A donor with mass ratio 5 in a cavity of radius 1.5, odd in z: a moment bootstrap for the energy, and which identities to add

An electron moves at distance r from a charge 1 fixed at the origin, and at distance ρ from the z axis. Its mass is 5 along z and 1 across, so throughout, the z terms of ∇² and of products of gradients are divided by 5. A hard wall confines it to r ≤ 1.5. E is the lowest level with angular momentum 0 about the z axis that is odd in z. In the crystal's effective atomic units
  H = −∇²/2 + V, with V = −1/r.
A large variational calculation gives E ≈ 0.88046 (computed). The task is to prove a lower bound without a basis set.

The configurations are 0 ≤ ρ ≤ r ≤ 1.5. The lowest state is unique and has no nodes beyond those that its symmetry forces, so it is χ times a function of r and ρ, where χ = z. As ∇²χ = 0, ∇²(χf) = χΔf, where Δf = ∇²f + 2∇χ·∇f/χ. Then
  |∇r|² = 1/5 + 4ρ²/(5r²), |∇ρ|² = 1, ∇r·∇ρ = ρ/r, Δr = 12/(5r) − 4ρ²/(5r³), Δρ = 1/ρ.

Let ψ be the lowest state, ⟨X⟩ the mean of X with weight |ψ|², and g = ∇ ln(ψ/χ). For any function f, ⟨f(H − E)⟩ = 0, which after integrating by parts reads
  ⟨f|g|²/2 + f(V − E) − Δf/4⟩ = 0.
For any vector field Y, integrating by parts gives
  ⟨Y·g + div Y/2⟩ = 0,
where div includes the weight |χ|², so that div(h∇v) = ∇h·∇v + hΔv. Here Y and ∇f must stay bounded near the charges, have no jumps, and grow at most like a power, so that no boundary term is left. The bootstrap keeps a few of these identities, forgets that they come from a wave function, and allows any probability distribution of the configuration and of g that satisfies them. The bound is the lowest energy of any allowed distribution. An identity that this distribution already satisfies can't improve it alone. One that it violates may not either, if other distributions tie with it. To prove a bound, add the identities with multipliers, so that f and Y become sums. Completing the square in g gives
  ⟨f(V − E) − Δf/4 + div Y/2 − |Y|²/(2f)⟩ ≤ 0, provided that f ≥ 0.
So if the function in these brackets is nowhere negative with E₀ in place of E, then (E − E₀)⟨f⟩ ≥ 0, and E ≥ E₀. “Proved” means that this was verified rigorously for all configurations by Bernstein subdivision. Proved bounds are rounded down, and the gaps and their percentages come from the bounds and E as printed. Limits are for ε → 0⁺, and a vanishing probability can still add to a mean that is large there. The distributions are rounded, so they meet even the kept identities only to within about 3% of their terms.

Each round scans a list of 16 simple identities for single additions, taking each f with its matching Y. It also looks for groups, by adding all the identities up to some degree and, if they gain, dropping the least useful in turn. It sets aside additions that gain too little, are numerically doubtful, or would bring more than 6 new identities or 17 in all. Of the rest it keeps the one with the largest estimate of ln(old gap/new gap)/(n + 1), even if another has a better bound. Here n is the number of identities added, and the gap is to the computed E. Any other additions shown are picked afterwards, and only if their bounds are worse and don't nearly tie. The tests on the distributions also come afterwards, and play no part in the choice.

Start with (1) and (2):
  (1) f = 1: ⟨|g|²⟩/2 − ⟨1/r⟩ − E = 0.
  (2) Y = ∇r: ⟨∇r·g⟩ + 6⟨1/r⟩/5 − 2⟨ρ²/r³⟩/5 = 0.
With f = 1 and Y = 1.25∇r, E ≥ −0.79 is proved, which leaves a gap of 1.7 to the computed E.
The allowed distribution with the lowest energy is about this one (computed), which no wave function has:
  probability 0.56 at r = 0.5, ρ = 0.5 (perpendicular to the axis), with g = −1.25∇r
  probability 0.44 at r = 1, ρ = 1 (perpendicular to the axis), with g = −1.25∇r

Round 1. Some of the candidate identities, tested on this distribution with E = −0.79:
  (3) Y = ρ∇ρ: ⟨ρ∇ρ·g⟩ + 1 = 0.
    Here the left side is −0.90 + 1.00 ≈ 0.10.
  (4) f = r: ⟨r|g|²⟩/2 − 3⟨1/r⟩/5 + ⟨ρ²/r³⟩/5 − 1 − E⟨r⟩ = 0.
    Here the left side is 0.56 − 0.94 + 0.31 − 1.00 + 0.57 ≈ −0.50.
  (5) Y = r∇r: ⟨r∇r·g⟩ + 13/10 = 0.
    Here the left side is −0.90 + 1.30 ≈ 0.40.
  (6) Y = rρ∇ρ: ⟨rρ∇ρ·g⟩ + ⟨r⟩ + ⟨ρ²/r⟩/2 = 0.
    Here the left side is −0.725 + 0.720 + 0.360 ≈ 0.355.
  (7) f = r²: ⟨r²|g|²⟩/2 − 13/10 − ⟨r⟩ − E⟨r²⟩ = 0.
    Here the left side is 0.45 − 1.30 − 0.72 + 0.46 ≈ −1.11.
  (8) Y = r²∇r: ⟨r²∇r·g⟩ + 7⟨r⟩/5 + 2⟨ρ²/r⟩/5 = 0.
    Here the left side is −0.73 + 1.01 + 0.29 ≈ 0.57.
  (9) f = ρ²: ⟨ρ²|g|²⟩/2 − 1 − ⟨ρ²/r⟩ − E⟨ρ²⟩ = 0.
    Here the left side is 0.45 − 1.00 − 0.72 + 0.46 ≈ −0.81.
  (10) Y = ρ²∇r: ⟨ρ²∇r·g⟩ + 11⟨ρ²/r⟩/5 − 2⟨ρ⁴/r³⟩/5 = 0.
    Here the left side is −0.73 + 1.58 − 0.29 ≈ 0.56.
Adding identities to those kept so far would give (computed):
  (3), (4), (5), (6), (7) and (8): E ≥ 0.33
  (4) and (5): no gain (meaning under about 1% of what is left to gain)
  (9) and (10): E ≥ −0.75
  (7) and (8): no gain
  (5): no gain
Keep (3), (4), (5), (6), (7) and (8). Leaving one of them out would give, for example (computed):
  (3), (4), (5), (6) and (7) alone: E ≥ −0.23
  (3), (4), (5), (6) and (8) alone: E ≥ −0.13
With f = 1 + 4.93r − 3.7r² and Y = (3.98 + 13r − 10r²)∇r + (8rρ − 12.4ρ)∇ρ, E ≥ 0.31 is proved, which leaves a gap of 0.57.

Round 2. Some of the candidate identities:
  (11) f = r³: ⟨r³|g|²⟩/2 − 21⟨r⟩/10 − 3⟨ρ²/r⟩/5 − ⟨r²⟩ − E⟨r³⟩ = 0.
  (12) Y = r³∇r: ⟨r³∇r·g⟩ + 3⟨r²⟩/2 + 4⟨ρ²⟩/5 = 0.
  (13) Y = rρ²∇r: ⟨rρ²∇r·g⟩ + 23⟨ρ²⟩/10 = 0.
Adding identities to those kept so far would give (computed):
  (10): E ≥ 0.34
  (9) and (10): E ≥ 0.34
  (13): E ≥ 0.34
  (11) and (12): E ≥ 0.45
Keep (11) and (12). Leaving one of them out would give, for example (computed):
  (11) alone: E ≥ 0.35
  (12) alone: no gain
With f = 1 − 0.76r + 4r² − 2.6r³ and Y = (0.989 + 8.5r − r² − 3r³)∇r + (4.3rρ − 7.03ρ)∇ρ, E ≥ 0.43 is proved, which leaves a gap of 0.45.
One more round was tried, but did not end in a better proved bound.

With 10 identities, the gap is 27% of the first one.